Three lower bounds compared for a sum of exponentials

(a) A particle in three dimensions has H = −∇² + V with V = −12e^(−r) + 6e^(−2r) (ħ²/2m = 1). E₀ is its lowest energy. Bound E₀ by a solvable potential, by a factorization and by Temple's inequality.
(b) As in (a), with V = −36e^(−r) + 6e^(−2r).

Bounds are rounded outwards (lower ones down, upper ones up), and energy variances are rounded up. Gaps, percentages and ratios of misses come from the rounded numbers as printed.

(a) The ground state has no node, so work among s states. On u = rψ, with u(0) = 0, H acts as −u″ + Vu. Put z = 1 − e^(−r) ∈ (0, 1), so that z′ = 1 − z and V = 6z² − 6.

The Hulthén potential V₀ = −2/z has levels eₙ = −(2 + (n + 1)²)²/(2n + 2)² while (n + 1)² < 2, and a continuum from −2. Since
  z(V − V₀ + 3/5) = 2 − 27z/5 + 6z³ = 6z(z − 1/2)² + 6(z − 23/40)² + 13/800 ≥ 0
min–max gives E₀ ≥ −9/4 − 3/5 = −57/20.

For real W(r), integrating ‖u′ + Wu‖² by parts gives H = A†A + U, with A = d/dr + W and U = V + W′ − W² (it is enough to treat u that vanish near r = 0). As A†A ≥ 0, E₀ ≥ inf U, and a number lies under U if the difference can be written with no negative term. With W = a/z + b + kz, U = −(a² + a)/z² + (a − 2ab)/z − 2ak − b² + k − 6 − (2bk + k)z + (6 − k²)z², and inf U is largest near a = −0.949, b = 0.220 and k = 2.10. For W = −19/(20z) + 9/40 + 21z/10,
  W′ = 19/(20z²) − 19/(20z) + 21/10 − 21z/10 and W² = 361/(400z²) − 171/(400z) − 6303/1600 + 189z/200 + 441z²/100
  U = 19/(400z²) − 209/(400z) + 63/1600 − 609z/200 + 159z²/100
  z²(U + 59/30) = 19/400 − 209z/400 + 9629z²/4800 − 609z³/200 + 159z⁴/100 = (159/100)(z² − 203z/212 + 1/6)² + (27/1600)(z − 4/9)² + 331z²/254400 ≥ 0
so E₀ ≥ −59/30 > −1.967.

Let E₁ be the bottom of the rest of the spectrum in this sector. The Hulthén potential V₀ = −7/z has levels eₙ = −(7 + (n + 1)²)²/(2n + 2)² while (n + 1)² < 7, and a continuum from −7. Since
  z(V − V₀ − 59/9) = 7 − 113z/9 + 6z³ = (z − 5/6)²(10 + 6z) + (1/18)(1 − z) ≥ 0
min–max gives E₁ ≥ −121/16 + 59/9 = −145/144 > −17/16. If E₁ ≥ ρ, then (H − E₀)(H − ρ) ≥ 0, so a state of mean energy η < ρ and variance σ² gives Temple's bounds η − σ²/(ρ − η) ≤ E₀ ≤ η.

For u = (1 + 2z)φ with φ = z e^(−r), (H + 2)u = (−1/z + 12 − 26z + 6z² + 12z³)φ. Averaging over the normalized φ², ⟨zⁿ⁺¹⟩/⟨zⁿ⟩ = (n + 3)/(n + 5), so ⟨1/z²⟩ = 6, ⟨1/z⟩ = 2, ⟨z⟩ = 3/5, ⟨z²⟩ = 2/5, ⟨z³⟩ = 2/7, ⟨z⁴⟩ = 3/14, ⟨z⁵⟩ = 1/6 and ⟨z⁶⟩ = 2/15. Then
  ‖u‖² = ⟨1 + 4z + 4z²⟩ = 1 + 12/5 + 8/5 = 5
  (u, (H + 2)u) = ⟨−1/z + 10 − 2z − 46z² + 24z³ + 24z⁴⟩ = −2 + 10 − 6/5 − 92/5 + 48/7 + 36/7 = 2/5
  ‖(H + 2)u‖² = ⟨1/z² − 24/z + 196 − 636z + 796z² − 24z³ − 588z⁴ + 144z⁵ + 144z⁶⟩ = 6 − 48 + 196 − 1908/5 + 1592/5 − 48/7 − 126 + 24 + 96/5 = 8/7
so η = −2 + (2/5)/5 = −48/25 and σ² = (8/7)/5 − (2/25)² = 972/4375. Thus E₀ ≥ −48/25 − (972/4375)/(−17/16 + 48/25) = −5232/2401 > −2.180.

So −1.967 ≤ E₀ ≤ −1.920, a gap of 2.4% of the binding energy. Numerically (uncertified) E₀ ≈ −1.9415. On the same scale the lower bounds −2.850, −1.967 and −2.180 miss it by 47%, 1.3% and 12%, and the upper by 1.1%. Here the factorization comes 0.2385/0.0255 ≈ 9.4 times closer than Temple's inequality.

(b) Put z = 1 − e^(−r) ∈ (0, 1), so that z′ = 1 − z and V = −30 + 24z + 6z².

The Hulthén potential V₀ = −5/z has levels eₙ = −(5 + (n + 1)²)²/(2n + 2)² while (n + 1)² < 5, and a continuum from −5. Since
  z(V − V₀ + 7) = 5 − 23z + 24z² + 6z³ = 6z(z − 2/5)² + (144/5)(z − 5/12)² + z/25 ≥ 0
min–max gives E₀ ≥ −9 − 7 = −16.

With W = a/z + bz, U = −(a² + a)/z² + a/z − 2ab + b − 30 + (24 − b)z + (6 − b²)z², and inf U is largest near a = −0.730 and b = 4.55. For W = 9z/2 − 3/(4z),
  W′ = 3/(4z²) − 3/(4z) + 9/2 − 9z/2 and W² = 9/(16z²) − 27/4 + 81z²/4
  U = 3/(16z²) − 3/(4z) − 75/4 + 39z/2 − 57z²/4
  z²(U + 74/5) = 3/16 − 3z/4 − 79z²/20 + 39z³/2 − 57z⁴/4 = (z − 1/4)²[(1 − z)(15/8 + 57z/4) + 747/704] + (169/880)(z − 15/104)² ≥ 0
so E₀ ≥ −74/5 = −14.8.

The Hulthén potential V₀ = −11/z has levels eₙ = −(11 + (n + 1)²)²/(2n + 2)² while (n + 1)² < 11, and a continuum from −11. Since
  z(V − V₀ − 29/6) = 11 − 209z/6 + 24z² + 6z³ = 6z(z − 2/3)² + 32(z − 75/128)² + 7/512 ≥ 0
min–max gives E₁ ≥ −225/16 + 29/6 = −443/48 > −28/3.

For u = (1 + 4z)φ with φ = z e^(−5r/2), (H + 13)u = (−2/z + 139/4 − 125z + 102z² + 24z³)φ. Averaging over the normalized φ², ⟨zⁿ⁺¹⟩/⟨zⁿ⟩ = (n + 3)/(n + 8), so ⟨1/z²⟩ = 21, ⟨1/z⟩ = 7/2, ⟨z⟩ = 3/8, ⟨z²⟩ = 1/6, ⟨z³⟩ = 1/12, ⟨z⁴⟩ = 1/22, ⟨z⁵⟩ = 7/264 and ⟨z⁶⟩ = 7/429. Then
  ‖u‖² = ⟨1 + 8z + 16z²⟩ = 1 + 3 + 8/3 = 20/3
  (u, (H + 13)u) = ⟨−2/z + 107/4 + 14z − 398z² + 432z³ + 96z⁴⟩ = −7 + 107/4 + 21/4 − 199/3 + 36 + 48/11 = −32/33
  ‖(H + 13)u‖² = ⟨4/z² − 139/z + 27321/16 − 18191z/2 + 22618z² − 23832z³ + 4404z⁴ + 4896z⁵ + 576z⁶⟩ = 84 − 973/2 + 27321/16 − 54573/16 + 11309/3 − 1986 + 2202/11 + 1428/11 + 1344/143 = 29713/1716
so η = −13 + (−32/33)/(20/3) = −723/55 and σ² = (29713/1716)/(20/3) − (8/55)² < 2.58. Thus E₀ ≥ −723/55 − 2.58/(−28/3 + 723/55) > −13.83.

So −13.83 ≤ E₀ ≤ −13.14, a gap of 5.2% of the binding energy. Numerically (uncertified) E₀ ≈ −13.197. On the same scale the lower bounds −16.00, −14.80 and −13.83 miss it by 21%, 12% and 4.8%, and the upper by 0.43%. Here Temple's inequality comes 1.603/0.633 ≈ 2.5 times closer than the factorization.